How much frustration a ferromagnet on a six-coordinated trigonal net survives, J = (−1, −1, J₃)

Spins 1/2 sit on an infinite six-coordinated trigonal net. Its 3D cell has three sites (A1 to A3), and A2(0,−1,0) is A2 shifted by (0,−1,0) cells. Each cell's nine bonds form three symmetry classes:
class 1, J₁ = −1: A1–A2, A1–A3, A2–A3 (making triangles)
class 2, J₂ = −1: A1–A2(0,−1,0), A1–A3(1,0,0), A2–A3(0,0,1) (making chains)
class 3, J₃ > 0: A1–A2(1,−1,1), A1–A3(1,1,1), A2–A3(−1,1,1) (making chains)
H = Σ J Sᵢ·Sⱼ counts each bond once, with ħ = 1. Bound J₃*, the largest J₃ at which the fully polarized state is a ground state.

Bounds are rounded outwards (lower ones down, upper ones up), and a tiny safety margin can shift even round values. Gaps and percentages come from the printed bounds.

Let p₁, p₂, p₃ average the singlet projector Π = 1/4 − S·S by class. A cell's energy exceeds the polarized state's by 3p₁ + 3p₂ − 3J₃p₃. Three spins obey aΠ₁₂ + bΠ₂₃ ≥ Π₁₃/(1/a + 1/b) for a, b > 0, like conductances in series. The path A1–A3(1,0,0)–A2(1,0,0)–A3(1,0,1)–A1(1,0,1)–A2(1,−1,1) spans a class-3 bond. Sharing each ferromagnetic coupling among that path's symmetry copies gives 1/2 to each of its two class-1 bonds and 1/3 to each of its three class-2 bonds. So J₃* ≥ 1/(2 × 2 + 3 × 3) = 1/13.

To test magnons of long wavelength, tilt the spins by small angles proportional to u = 0, 2, −4 on A1, A2, A3, growing by 11, 0 and 11 per cell along the axes. A bond's Π is then proportional to (Δu)², and by class Σ(Δu)² is 2² + 4² + 6² = 56, 2² + 5² + 7² = 78 and 6² + 18² + 24² = 936. So J₃* ≤ (56 + 78)/936 = 67/468 < 0.144.

This optimized state lies below the polarized one for J₃ over its entry, by interval arithmetic.
state | J₃* ≤
one magnon, with Bloch phases (0°, 1°, 1°) per cell | 0.143
A search for compact bound states of two, three or four magnons found none that beats one magnon.

Spread the coefficients of 3p₁ + 3p₂ − 3J₃p₃ over a cluster to make an operator W, perhaps with added terms whose weights cancel over equivalent places. If W ≥ 0, then summing its symmetry copies shows that no state lies below the polarized one, so J₃* ≥ J₃. Here are four of 38 clusters tried with tuned weights, each the best trade-off of bound and simplicity in its size range:
I, a hexagon with two of its 22 neighbours: A1, A2, A1(0,1,0), A3(0,1,0), A2(1,0,−1), A3(1,0,0), A2(0,1,0), A3(1,1,0)
II, a hexagon with four of its 22 neighbours: A1, A2, A1(0,1,0), A3(0,1,0), A2(1,0,−1), A3(1,0,0), A2(1,0,0), A1(1,0,0), A2(0,1,0), A3(1,1,0)
III, a hexagon with seven of its 22 neighbours: A1, A2, A3(0,0,1), A1(−1,−1,0), A3(0,−1,0), A2(0,−1,0), A3, A1(0,−1,0), A3(−1,0,1), A1(−1,0,1), A2(−1,−1,0), A3(−1,−1,0), A1(0,0,1)
IV, a hexagon with eight of its 22 neighbours: A1, A2, A1(0,1,0), A3(0,1,0), A2(1,0,−1), A3(1,0,0), A3, A2(1,0,0), A1(1,0,0), A2(0,1,0), A1(1,0,−1), A3(1,0,−1), A3(1,1,0), A1(−1,1,0)
The table has the best J₃ at which a search by Newton's method certified each, to 0.001, with the number of free weights in brackets.
cluster | sites | equal weights | tuned weights | added pair terms | added four-site terms | gap relative to 0.143 | seconds
I | 8 | 0.053 | 0.076 (6) | 0.099 (9) | none free | 31% | 0.4
II | 10 | 0.042 | 0.076 (9) | 0.112 (20) | 0.115 (38) | 20% | 3
III | 13 | 0.045 | 0.076 (14) | 0.133 (45) | not run | 7.0% | 33
IV | 14 | 0.032 | 0.076 (15) | 0.123 (47) | not run | 14% | 41

At J₃ = 0.076, number the sites of I from 1 to 8 and share out these weights evenly:
Π, class 1, total 3: 1.505 over 1–2; 1.492 over 3–4; 0.006 over 3–7; −0.003 over 4–7
Π, class 2, total 3: 0.999 over 1–6; 1.002 over 2–3; 0.005 over 3–8; 0.994 over 5–6
Π, class 3, total −0.228: −0.228 over 4–5
Interval Cholesky factorization proves W ≥ 0.0012 outside the polarized multiplet, where it vanishes, so J₃* ≥ 0.076.

The best lower bound is the table's entry for III with added pair terms, whose certificate isn't printed. So 0.133 ≤ J₃* ≤ 0.143. Cluster III closes 85% of the distance from 1/13 to 0.143. No state tried beats the single magnon's 0.143, but the bounds leave room for one.